Moment hierarchy for the spin-1/2 Heisenberg model on the square-octagon lattice, J = (0.3, 1)

Spins 1/2 sit on the infinite square-octagon lattice (4.8²). Its 2D cell has four sites (A1 to A4), and A4(0,−1) is A4 shifted by (0,−1) cells. Each cell's six bonds form two symmetry classes:
class 1, J₁ = 0.3: A1–A2, A1–A3, A2–A4, A3–A4 (making squares)
class 2, J₂ = 1: A1–A4(0,−1), A2–A3(1,0) (making dimers)
H = Σ J Sᵢ·Sⱼ counts each bond once, with ħ = 1. Bound the ground-state energy per site, e.

Bounds and proved ranges are rounded outwards (lower ends down, upper ends up), and a tiny safety margin can shift even round values. Gaps and percentages come from the printed numbers.

Let c₁, c₂ be the means of ⟨S·S⟩ over each class. Then e = 0.3 c₁ + 0.5 c₂. Squares give a first bound. Their four-spin terms cancel by S×S = iS, and an unbonded pair is given its extreme S·S.
Let S be A1's spin, and L₁ the sum over A2, A3 and L₂ the spin of A4(0,−1). For U = −1.7 S − 0.2 L₁ − 0.5 L₂ + iS×(0.3 L₁ + L₂) and V = 0.8 + S·(0.3 L₁ + L₂),
  0 ≤ U†·U + V² = 2.8075 + 1.97 S·L₁ + 4.7 S·L₂ + 0.1075 L₁² + 0.65 L₁·L₂ + L₂².
On average S·L₁ = 2c₁, S·L₂ = c₂, L₁² ≤ 2, L₁·L₂ ≤ 0.5 and L₂² = 0.75, so 3.94 c₁ + 4.7 c₂ ≥ −4.0975.
Multiplying by 0.07614 gives e ≥ −0.31199 + R, with the remainder R = 0.000009 c₁ + 0.14215 c₂ (rounded away from zero). Since c₁ ≥ −3/4 and c₂ ≥ −3/4, R ≥ −0.10662. So e ≥ −0.4187.

Any state bounds e from above. These repeat a unit along the given cell vectors, perhaps with commuting or disjoint gates on top, so that interval arithmetic can evaluate them on the infinite lattice.
optimized unit | repeated by | e ≤
eight unentangled spins | (1,1) (1,−1) | −0.2 + 10⁻⁶
eight spins with 12 commuting gates exp(−iθSᶻSᶻ), one a bond, in local axes | (1,1) (1,−1) | −0.375 + 10⁻⁶
one 16-site cluster | (2,0) (0,2) | −0.3807
one 16-site cluster joined by three 4-site gates | (2,0) (0,2) | −0.3808

The matrix ⟨P†Q⟩ over any list of operators is positive semidefinite in every state. A ground state averaged over symmetries keeps its energy, so entries can be equated under translations and 8 point operations, and many vanish or coincide by spin symmetries and time reversal. Optimizing over the remaining entries, or moments, is a semidefinite program, whose dual certificate is verified in interval arithmetic. The list is centred on A1, with 1 included, and reach is the sum of an operator's sites' distances from the centre, in bonds. For example, with A1, A2, A4(0,−1) as sites 0 to 2, the matrix's real part, summed over components, includes
P \ Q | S₀ | S₁ | S₂ | iS₀×S₁ | iS₀×S₂
S₀ | 3/4 | c₁ | c₂ | −c₁ | −c₂
S₁ | c₁ | 3/4 | ⟨S₁·S₂⟩ | c₁ | 0
S₂ | c₂ | ⟨S₁·S₂⟩ | 3/4 | 0 | c₂
iS₀×S₁ | −c₁ | c₁ | 0 | 3/8 − (1/2)c₁ | (1/2)⟨S₁·S₂⟩
iS₀×S₂ | −c₂ | 0 | c₂ | (1/2)⟨S₁·S₂⟩ | 3/8 − (1/2)c₂

rung | operators added (how many) | moments | e ≥ | relative gap to −0.3808 | uncertified c₁, c₂ | seconds
1 | Sᵢ to reach 1 (4) | 4 | −0.6001 | 58% | −0.750, −0.750 | <0.1
2 | Sᵢ to reach 8 (97) | 128 | −0.6001 | 58% | −0.750, −0.750 | <0.1
3 | Sᵢ·Sⱼ on bonds to reach 7 (33) | 183 | −0.4412 | 16% | −0.364, −0.664 | 0.1
4 | Sᵢ×Sⱼ on bonds to reach 11 (72) | 434 | −0.3859 | 1.3% | −0.087, −0.719 | 0.4
5 | rank-2 SᵢSⱼ on bonds to reach 7 (33) | 434 | −0.3859 | 1.3% | −0.087, −0.719 | 0.5
6 | products of spins two steps apart to reach 4 (60) | 915 | −0.3851 | 1.1% | −0.078, −0.723 | 0.9
7 | three-spin products to reach 4 (40) | 1399 | −0.3845 | 0.97% | −0.069, −0.727 | 2
8 | Sᵢ·Sⱼ on bonds to reach 15 (129); Sᵢ×Sⱼ on bonds to reach 15 (129); rank-2 SᵢSⱼ on bonds to reach 15 (129); products of spins two steps apart to reach 10 (300); three-spin products to reach 11 (220) | 5595 | −0.3845 | 0.97% | −0.069, −0.728 | 84
Rank 2 is the symmetric traceless part of the tensor product, and pairs two steps apart get all three products. Three-spin products live on connected triples, as Sᵢ(Sⱼ·Sₖ) and Sᵢ·(Sⱼ×Sₖ). The levels of a two-arm star require c₁ + c₂ ≥ −1, but rungs 1, 2 and 3 have −1.500, −1.500 and −1.028. Rung 4 has −0.806.

Starting from rung 7's −0.3845, each group of operators is either dropped or extended by one shell, and the extensions' gains were used to choose rung 8:
operators | e ≥ if dropped | next reach (how many) | moments | e ≥ if extended
Sᵢ | −0.3854 | not run | – | –
Sᵢ·Sⱼ on bonds | −0.3845 | 9 (51) | 1463 | −0.3845
Sᵢ×Sⱼ on bonds | −0.3859 | 13 (99) | 1571 | −0.3845
rank-2 SᵢSⱼ on bonds | −0.3845 | 9 (51) | 1463 | −0.3845
products of spins two steps apart | −0.3846 | 6 (120) | 1683 | −0.3845
three-spin products | −0.3851 | 5 (52) | 1532 | −0.3845
Dropping Sᵢ×Sⱼ on bonds costs most, 0.0014 or 38% of that rung's gap. Adding Sᵢ·Sⱼ on bonds gained 0.1589 at first, but none of that is lost by dropping them now.

Rung 7 raises the −0.4187 worked out above to −0.3845, with a separate certificate that isn't printed. So −0.3845 ≤ e ≤ −0.3808, which is 0.1808 to 0.1845 below the unentangled state's −0.2. Quantum Monte Carlo on 1024 sites at temperature 1/40 gives an uncertified −0.3844 ± 0.0001, 2.7% of the way from the lower bound to the upper. Minimizing and maximizing a mean under rung 7 and e ≤ −0.3808 bounds it too.
symmetry-averaged mean | rung 8, uncertified | best trial state | proved range
c₁ | −0.069 | −0.042 | −0.127 to −0.024
c₂ | −0.728 | −0.737 | −0.747 to −0.685
S·S on A1–A4 (2 steps) | 0.017 | not run | −0.041 to 0.078
S·S on A1–A2(−1,0) (2 steps) | 0.061 | not run | 0.023 to 0.102
S·S on A1–A1(1,0) (3 steps) | −0.017 | not run | −0.082 to 0.042
S·S on A1–A1(0,1) (3 steps) | −0.016 | not run | −0.080 to 0.040
S·S on A1–A4(1,−1) (4 steps) | 0.017 | not run | not run

At other values of the spin S, rung 7 and a state with commuting gates, its repeating unit and angles chosen afresh for each row, give these bounds, beside the rung's uncertified means, all divided by S²:
S | e/S² ≥ | e/S² ≤ | relative gap | c₁ | c₂ | S·S on A1–A4
1 | −1.0988 | −1.0202 | 7.7% | −0.76 | −1.74 | 0.54
3/2 | −0.9834 | −0.9376 | 4.9% | −0.89 | −1.43 | 0.72
2 | −0.9321 | −0.9002 | 3.5% | −0.94 | −1.30 | 0.80
5/2 | −0.9033 | −0.8788 | 2.8% | −0.95 | −1.23 | 0.85
3 | −0.8847 | −0.8649 | 2.3% | −0.97 | −1.19 | 0.88